Bounds on ground-state correlations in the Hubbard model with exchange on the trimerized chain at n = 5/6

Spin-½ electrons move on an infinite one-dimensional lattice with sites A, B and C in each cell. Each cell's bonds, with the far end's cell offset in brackets, are of two types:
  α (in trimers): A–B, B–C, with t = 1, J = 0.4
  β (between trimers): C–A(1), with t = 0.7, J = 0.2
Each site has two bonds.

  H = Σ_bonds [−t T_ij + J S_i·S_j] + Σ_sites U d_i,

with T_ij = Σ_σ (c†_iσ c_jσ + h.c.), n_i = n_i↑ + n_i↓, d_i = n_i↑ n_i↓ and S_i the spin at i. Here U = 6. There are n = 5/6 electrons per site, or 5/2 per cell, and e is the ground-state energy per site. What can be proved about ⟨d(B0)⟩ and ⟨S(C0)·S(A1)⟩ and about other local means, in any ground state averaged over the translations and point symmetries of H? Sites are named by position, so B1 is site B of cell 1.

Bounds and proved ranges are rounded outwards (lower ends down, upper ends up). Percentages and ratios come from the printed numbers.

Averaging also over spin rotations changes none of the means bounded here. The state's expectation values (moments) have the given density, and obey four more kinds of constraint. Minimizing and maximizing a mean over all symmetric moments that do so is a semidefinite program, whose dual certifies the range.

Positivity: ⟨O†O⟩ ≥ 0 for every O on one bond, and for all linear combinations of the following. Operators are taken from windows: those of radius 0 to 4, counted in bonds, around the sites C0 A1 hold 2, 4, 6, 8 and 10 sites. The largest supplies c_i; b_i. That of radius 1 supplies S_i; {n_i, n_i²}; c_i c_i; c†_i c_j; c_i c_j; ñ_i c_j; S_i c_j; c†_i c_j c_j; S_i S_j; c†_i c_j c_k; S_i c_l; ñ_i c_l; S_i b_j. Here a pair i, j is a bond; a triple i, j, k is any three connected sites; l is two bonds from i; ñ_i = n_i − 1; b_iσ = (2n_i,−σ − 1)c_iσ. Adjoints and all spin components are included. Positivity is also imposed for all O on the sites A0 B0 C0 and B0 C0 A1. These involve 566 moments and give e ≥ −0.7011.

Energy: a ground state lies below every trial state. Uncorrelated sites, filled at random so as to minimize just the on-site terms, have energy 0. A Hartree–Fock state in a quadrupled cell (local spins up to 0.45, hardly any net spin, densities that differ by up to 0.49 on equivalent sites) gives e ≤ −0.4620. Matrix-product states of bond dimension 16, 40 and 100 give e ≤ −0.6565, −0.6600 and −0.6607. So the moments' energy is held below −0.6607.

Stationarity: ⟨[H, O]⟩ = 0 for every number-conserving O. A search among O of low degree gave 19 independent equations with no new moments, raising the bound to −0.7001. An example follows. We write X_ij = Σ_σ (c†_iσ c_jσ + h.c.) n_i,−σ and S_ij = ½ c†_i σ c_j + h.c. (σ being the Pauli matrices).
O = Σ_σ c†_iσ c_jσ − h.c., with i = B1, j = A1, gives after merging equivalent terms
  −2⟨n(A1)⟩ + 2⟨n(B1)⟩ − 6.3⟨X(A1,B1)⟩ + 6.3⟨X(B1,A1)⟩ − ⟨T(A1,C1)⟩ + 0.7⟨T(C0,B1)⟩ + 0.4⟨S(A1)·S(B1,C1)⟩ − 0.2⟨S(C0)·S(A1,B1)⟩ = 0.
From the best trial state's unrounded means these terms are about −1.6445, 1.7109, −1.8781, 2.1053, −0.3631, 0.1212, −0.0687 and 0.0169, with sum −0.0001. Without stationarity, the moments found at the lowest and highest ⟨d(B0)⟩ make it −1.53 and 1.58.

Stability: the state is a ground state of H − μN for some chemical potential μ, so ⟨O†[H − μN, O]⟩ ≥ 0. This is imposed for linear combinations of one-site operators from the window of radius 1. Since μ is unknown, they have to conserve N. For Hermitian O it is the sum rule ⟨[O, [H, O]]⟩ ≥ 0:
  O = n(B0) gives 2⟨T(A0,B0)⟩ ≥ 0;
  O = d(B0) gives 2⟨X(B0,A0)⟩ ≥ 0;
  O = Sᶻ(B0) gives 0.5⟨T(A0,B0)⟩ − (8/15)⟨S(A0)·S(B0)⟩ ≥ 0.

The table has the proved ranges as constraints are added, and then as some are weakened again.
constraints | ⟨d(B0)⟩ | ⟨S(C0)·S(A1)⟩ | seconds
single bonds and energy | 0.0000 to 0.3531 | −0.715 to 0.207 | 0.1
positivity and energy | 0.0067 to 0.1085 | −0.414 to 0.032 | 2
+ stationarity | 0.0305 to 0.0651 | −0.384 to 0.024 | 3
+ stability | 0.0305 to 0.0651 | −0.384 to 0.024 | 3
all four, with the mean-field ceiling −0.4620 | 0.0065 to 0.1435 | −0.578 to 0.186 | 2
no energy ceiling | 0.0000 to 0.6287 | −0.654 to 0.217 | 2
no energy ceiling and no stability | 0.0000 to 0.8528 | −0.654 to 0.225 | 2
For ⟨d(B0)⟩, stationarity narrows the range by 66%. With no ceiling it is 18 times as wide, and there stability cuts 26% of the range. For ⟨S(C0)·S(A1)⟩, stationarity narrows the range by 8.5%. With no ceiling it is 2.1 times as wide.

With all constraints, and P_ij = c†_i↑ c†_i↓ c_j↓ c_j↑ + h.c., the proved ranges are these, beside uncertified values.
mean | bonds apart | proved range | best trial state | mean field
⟨n(C0)⟩ | 0 | 0.796 to 0.858 | 0.822 | 0.875
⟨n(B0)⟩ | 0 | 0.785 to 0.907 | 0.855 | 0.751
⟨d(B0)⟩ | 0 | 0.0305 to 0.0651 | 0.0446 | 0.0566
⟨d(C0)⟩ | 0 | 0.023 to 0.046 | 0.030 | 0.031
⟨T(B0,C0)⟩ | 1 | 0.833 to 1.006 | 0.925 | 0.804
⟨T(C0,A1)⟩ | 1 | 0.527 to 0.929 | 0.679 | 0.476
⟨T(B0,A1)⟩ | 2 | −0.075 to 0.374 | 0.173 | 0.117
⟨S(C0)·S(A1)⟩ | 1 | −0.384 to 0.024 | −0.185 | −0.178
⟨S(B0)·S(C0)⟩ | 1 | −0.360 to −0.217 | −0.312 | −0.156
⟨S(B0)·S(A1)⟩ | 2 | −0.184 to 0.122 | 0.029 | 0.075
⟨n(C0) n(A1)⟩ | 1 | 0.561 to 0.721 | 0.631 | 0.723
⟨n(B0) n(C0)⟩ | 1 | 0.594 to 0.676 | 0.634 | 0.565
⟨n(B0) n(A1)⟩ | 2 | 0.619 to 0.759 | 0.690 | 0.629
⟨P(B0,C0)⟩ | 1 | 0.031 to 0.065 | 0.047 | 0.052
⟨P(C0,A1)⟩ | 1 | −0.005 to 0.055 | 0.022 | 0.026

The sign of the spin correlation is antiferromagnetic for ⟨S(B0)·S(C0)⟩, and left open for ⟨S(C0)·S(A1)⟩ and ⟨S(B0)·S(A1)⟩. The ranges exclude the mean-field value of 7 of these means. The energy itself is known to 6.0% of the 0.6607 gained over the uncorrelated sites: −0.7001 ≤ e ≤ −0.6607.